The equation of state of the Hubbard model on the chain

Spin-½ electrons move on an infinite one-dimensional lattice. The bonds are j–(j+1). Each site has two bonds.

  H = −Σ_bonds t T_ij + Σ_sites U d_i,

with T_ij = Σ_σ (c†_iσ c_jσ + h.c.), n_i = n_i↑ + n_i↓ and d_i = n_i↑ n_i↓. Here t = 1 and U = 16. Let e(n) be the ground-state energy per site at n electrons per site. What do bounds on it prove about the chemical potential, the charge gap at n = 1 and phase separation?

Bounds are rounded outwards (lower ones down, upper ones up), and the lines' intercepts down; a tiny safety margin can shift even round values. Percentages come from the printed numbers.

Lower bounds come from Anderson's argument. In a symmetry-averaged state equivalent terms have equal means, so one cell of H − μ Σ n_i has the same mean as any cluster operator h with the same total coefficient for each type of term. That mean is at least the lowest level of h over all particle numbers. The coefficients are optimized on the sites 0 1 2 3, and then on 0 1 2 3 4 5 6 7, there with T_ij and S_i·S_j allowed on further pairs (S_i the spin at i), in 9 s a point. Upper bounds are from matrix-product states of bond dimension up to 56. The gap between the two is given relative to the energy that the upper bound gains over uncorrelated sites, filled at random so as to minimize just the on-site terms.

At n = 1, with sites numbered from 1 as listed, the coefficients on four sites, at μ = 7.75, round to
  h = −0.5(T_12 + T_34)/2 − 0.5 T_23 + 0.23(d_1 + d_4)/2 + 15.77(d_2 + d_3)/2 + 0.01(n_1 + n_4)/2 − 7.76(n_2 + n_3)/2.
With 0, 1, 2, … electrons the lowest levels are about 0.00, −4.39, −7.917, −7.928, −7.939, −7.80, −7.67, −4.02, 0.50. The proved minimum gives e ≥ −7.9386 + 7.75 = −0.1886.

The table's other lower bounds, including all those on 8 sites, come from separate certificates that are not shown. Unless stated otherwise, what follows uses the better lower bound in each row. Each certificate holds at every density, as a line of slope μ below e(n).
n | lower bound, 4 sites | lower bound, 8 sites | upper bound | uncorrelated sites | gap | the better bound's line
1/4 | −0.5001 | −0.4662 | −0.4538 | 0 | 2.7% | −0.0637 − 1.61n
1/3 | −0.6009 | −0.5737 | −0.5617 | 0 | 2.1% | −0.1811 − 1.178n
1/2 | −0.7616 | −0.6969 | −0.6768 | 0 | 3.0% | −0.5999 − 0.194n
2/3 | −0.7007 | −0.6571 | −0.6395 | 0 | 2.8% | −1.1378 + 0.721n
3/4 | −0.6417 | −0.5851 | −0.5639 | 0 | 3.8% | −1.3711 + 1.048n
1 | −0.1886 | −0.1741 | −0.1707 | 0 | 2.0% | −8.1731 + 7.999n
5/4 | 3.3583 | 3.4149 | 3.4361 | 4.0000 | 3.8% | −15.2601 + 14.94n
Exactly, e(0) = 0 and e(2) = 16.

Since e is convex, its slopes on either side of n lie between those of any chords to a lower and a higher density. The best chords give:
  n = 1/4: μ ≥ (−0.4662 − 0)/0.25 ≥ −1.87 and μ ≤ (−0.5617 + 0.4662)/(1/12) ≤ −1.14
  n = 1/3: μ ≥ (−0.5737 + 0.4538)/(1/12) ≥ −1.44 and μ ≤ (−0.6768 + 0.5737)/(1/6) ≤ −0.61
  n = 1/2: μ ≥ (−0.6969 + 0.5617)/(1/6) ≥ −0.82 and μ ≤ (−0.6395 + 0.6969)/(1/6) ≤ 0.35
  n = 2/3: μ ≥ (−0.6571 + 0.6768)/(1/6) ≥ 0.11 and μ ≤ (−0.5639 + 0.6571)/(1/12) ≤ 1.12
  n = 3/4: μ ≥ (−0.5851 + 0.6395)/(1/12) ≥ 0.65 and μ ≤ (−0.1707 + 0.5851)/0.25 ≤ 1.66
  n = 1: μ ≥ (−0.1741 + 0.5639)/0.25 ≥ 1.55 and μ ≤ (3.4361 + 0.1741)/0.25 ≤ 14.45
  n = 5/4: μ ≥ (3.4149 + 0.1707)/0.25 ≥ 14.34 and μ ≤ (16 − 3.4149)/0.75 ≤ 16.79
The charge gap at n = 1, the jump of the slope, is at most 14.45 − 1.55 = 12.9. Chords cannot show that it is positive.

If two densities coexist, e is linear between them. That rules out these pairs, and any that enclose them:
  0 and 1/3: mixed with weights 1/4 and 3/4, they have energy at least −0.4303, but e(1/4) ≤ −0.4538;
  1/4 and 1/2: mixed with weights 2/3 and 1/3, they have energy at least −0.5431, but e(1/3) ≤ −0.5617;
  1/3 and 2/3: mixed with weights 1/2 and 1/2, they have energy at least −0.6154, but e(1/2) ≤ −0.6768;
  1/2 and 3/4: mixed with weights 1/3 and 2/3, they have energy at least −0.6224, but e(2/3) ≤ −0.6395;
  2/3 and 1: mixed with weights 3/4 and 1/4, they have energy at least −0.5364, but e(3/4) ≤ −0.5639;
  3/4 and 5/4: mixed with weights 1/2 and 1/2, they have energy at least 1.4149, but e(1) ≤ −0.1707;
  1 and 2: mixed with weights 3/4 and 1/4, they have energy at least 3.8694, but e(5/4) ≤ 3.4361.

At a given μ the density minimizes e − μn. A line a + sn and a trial value Φ of e − μn then require a + (s − μ)n ≤ Φ.
  At μ = 1.5 the state with n = 3/4 reaches −1.6889, so n ≥ (−1.6889 + 1.1378)/(0.721 − 1.5) ≥ 0.70 and n ≤ (−1.6889 + 8.1731)/(7.999 − 1.5) ≤ 1.00.
  At μ = 5 the state with n = 1 reaches −5.1707, so n ≥ (−5.1707 + 1.3711)/(1.048 − 5) ≥ 0.96 and n ≤ (−5.1707 + 8.1731)/(7.999 − 5) ≤ 1.01.
  At μ = 8.5 the state with n = 1 reaches −8.6707, so n ≥ (−8.6707 + 8.1731)/(7.999 − 8.5) ≥ 0.99 and n ≤ (−8.6707 + 15.2601)/(14.94 − 8.5) ≤ 1.03.
  At μ = 11.5 the state with n = 1 reaches −11.6707, so n ≥ (−11.6707 + 8.1731)/(7.999 − 11.5) ≥ 0.99 and n ≤ (−11.6707 + 15.2601)/(14.94 − 11.5) ≤ 1.05.